Certifying the spin gap of the anion of 6-aminofulvene in the Pariser–Parr–Pople model

The neutral parent is C₆H₇N, with the SMILES NC=C1C=CC=C1. Its seven heavy atoms, numbered in that order, have one π orbital each, and the seven bonds are 1–2–…–7 and 3–7. The Hamiltonian is H = −t Σ hᵢⱼ + Σ εᵢnᵢ + U Σ nᵢ↑nᵢ↓ + Σ Vᵢⱼ(nᵢ − zᵢ)(nⱼ − zⱼ), where hᵢⱼ = Σσ (c†ᵢσ cⱼσ + h.c.) hops along a bond. Here t = 2.4 eV and U = 11.13 eV. The site energy εᵢ is −10 eV on nitrogen 1, and 0 elsewhere. The core charge zᵢ is 2 on atom 1, and 1 elsewhere. The geometry is idealized as flat, with bonds of 1.4 Å, regular rings, radial bonds from the rings and 120° angles in the chains; 1–2–3–7 is trans. The last sum has each pair of atoms once. At r Å apart, Vᵢⱼ is the Mataga–Nishimoto form U/(1 + Ur/14.4) rounded to 0.01 eV, which at the shortest distances gives 5.35 eV at 1.40 Å, 4.05 eV at 2.265 Å and 3.87 eV at 2.425 Å.

For nine π electrons in this finite lattice model, E(S) is the lowest energy with total spin S. Which spin lies lowest, and by how much?

Bounds are rounded outwards (lower ones down, upper ones up). Gaps and percentages come from the rounded numbers.

The Hückel levels are −10.578, −5.019, −2.238, −1.483, 0.914, 3.883 and 4.520 eV, so nine free electrons leave an open shell, with one in the orbital at 0.914 eV. Atom by atom, the frontier orbital is (0.17, −0.76, 0.12, 0.36, −0.26, −0.26, 0.36) at 0.914 eV.

S | multiplets | free electrons | E(S) ≤ (numerical eigenvector)
1/2 | 490 | −37.72 | −11.580
3/2 | 224 | −32.36 | −7.572
5/2 | 21 | −25.60 | −3.709

The trial states suggest Δ = E(3/2) − E(1/2) ≈ 4.008 eV, but a positive lower bound on Δ needs a lower bound on E(3/2) above −11.580 eV. We minimize ⟨H⟩ over moments for which ⟨A†B⟩ is a positive semidefinite matrix, and verify the dual solution in interval arithmetic. The sector enters as ⟨A†Z⟩ = 0 for Z = Σnᵢ − 9 and the total Sᶻ − S and S⁺, which annihilate a multiplet's top state. Operators that lead to an impossible sector are set to annihilate the state. Rung 0 draws A and B from 1, cᵢσ, nᵢ, nᵢ↑nᵢ↓, cᵢ↑cᵢ↓ and the spins Sᵢ, and each later rung adds a family, all together with adjoints, spin-rotated images and i ↔ j.

rung | added | moments | seconds | E(1/2) ≥ | E(3/2) ≥ | Δ ≥ | Δ ≤
0 | – | 294 and 294 | 0.4 | −16.487 | −10.990 | 0.590 | 8.915
1 | nᵢ↓cᵢ↑ on the 7 atoms | 420 and 420 | 0.5 | −13.283 | −9.771 | 1.809 | 5.711
2 | c†c and cc on all 21 pairs (the D, Q and G conditions) | 2100 and 2100 | 40 | −11.707 | −7.588 | 3.992 | 4.135
3 | Sᶻᵢcⱼ↑ + S⁻ᵢcⱼ↓ on the 7 bonds | 2392 and 2392 | 52 | −11.705 | −7.588 | 3.992 | 4.133
4 | nᵢcⱼ↑ on the 7 bonds | 2940 and 2940 | 57 | −11.691 | −7.588 | 3.992 | 4.119
5 | c†ⱼ↓cᵢ↑cᵢ↓ on the 7 bonds | 3680 and 3680 | 82 | −11.655 | −7.587 | 3.993 | 4.083

Rung 0 is the first to prove Δ > 0, and the last bracket is 2.2% as wide as the expected gap. For the other spins, a certified diagonalization gives E(5/2) ≥ −3.710 eV. So the ground state is a doublet, and these bounds put every other spin at least 3.993 eV higher. Here the sectors are small enough for verified Cholesky factorizations of H − E. With the numerical eigenvectors they give −11.5802 ≤ E(1/2) ≤ −11.5801 eV and −7.5722 ≤ E(3/2) ≤ −7.5721 eV, so 4.0079 ≤ Δ ≤ 4.0081 eV. The differences of each rung's two lower bounds, 3.512, 4.119, 4.117, 4.103 and 4.068 eV from rung 1 on, are only estimates. At rung 2, a rotation-invariant mixture with only ⟨S²⟩ ≥ 15/4 has 854 moments and gives E(3/2) ≥ −9.002 eV, a loss of 1.414 eV. Keeping Sᶻ = 3/2 but dropping the condition on S⁺ gives −7.588 eV, with no loss at these digits.

Some uncertified moments at rung 5, beside the trial states', are:

moment | S = 1/2, optimum | S = 1/2, trial | S = 3/2, optimum | S = 3/2, trial
⟨Sᶻ₁⟩ | 0.048 | 0.049 | 0.042 | 0.041
⟨Sᶻ₂⟩ | 0.340 | 0.349 | 0.294 | 0.292
⟨Sᶻ₃⟩ | −0.034 | −0.034 | −0.083 | −0.091
⟨Sᶻ₄⟩ | 0.055 | 0.055 | 0.326 | 0.330
⟨Sᶻ₅⟩ | 0.018 | 0.013 | 0.295 | 0.297
⟨Sᶻ₆⟩ | 0.017 | 0.012 | 0.297 | 0.299
⟨Sᶻ₇⟩ | 0.055 | 0.056 | 0.328 | 0.332
⟨h₁₂⟩ | 0.578 | 0.582 | 0.561 | 0.559
⟨h₂₃⟩ | 0.866 | 0.849 | 1.057 | 1.075
⟨h₃₄⟩ | 1.081 | 1.092 | 0.923 | 0.928
⟨h₃₇⟩ | 1.083 | 1.094 | 0.925 | 0.930
⟨h₄₅⟩ | 1.232 | 1.245 | 0.486 | 0.479
⟨h₅₆⟩ | 1.176 | 1.183 | 0.692 | 0.697
⟨h₆₇⟩ | 1.234 | 1.247 | 0.477 | 0.471
electrons per orbital at −2.238 | 1.926 | 1.930 | 1.921 | 1.936
electrons per orbital at −1.483 | 1.929 | 1.942 | 1.040 | 1.024
electrons per orbital at 0.914 | 1.029 | 1.025 | 1.018 | 1.017
electrons per orbital at 3.883 | 0.079 | 0.071 | 0.966 | 0.976
electrons per orbital at 4.520 | 0.090 | 0.084 | 0.130 | 0.118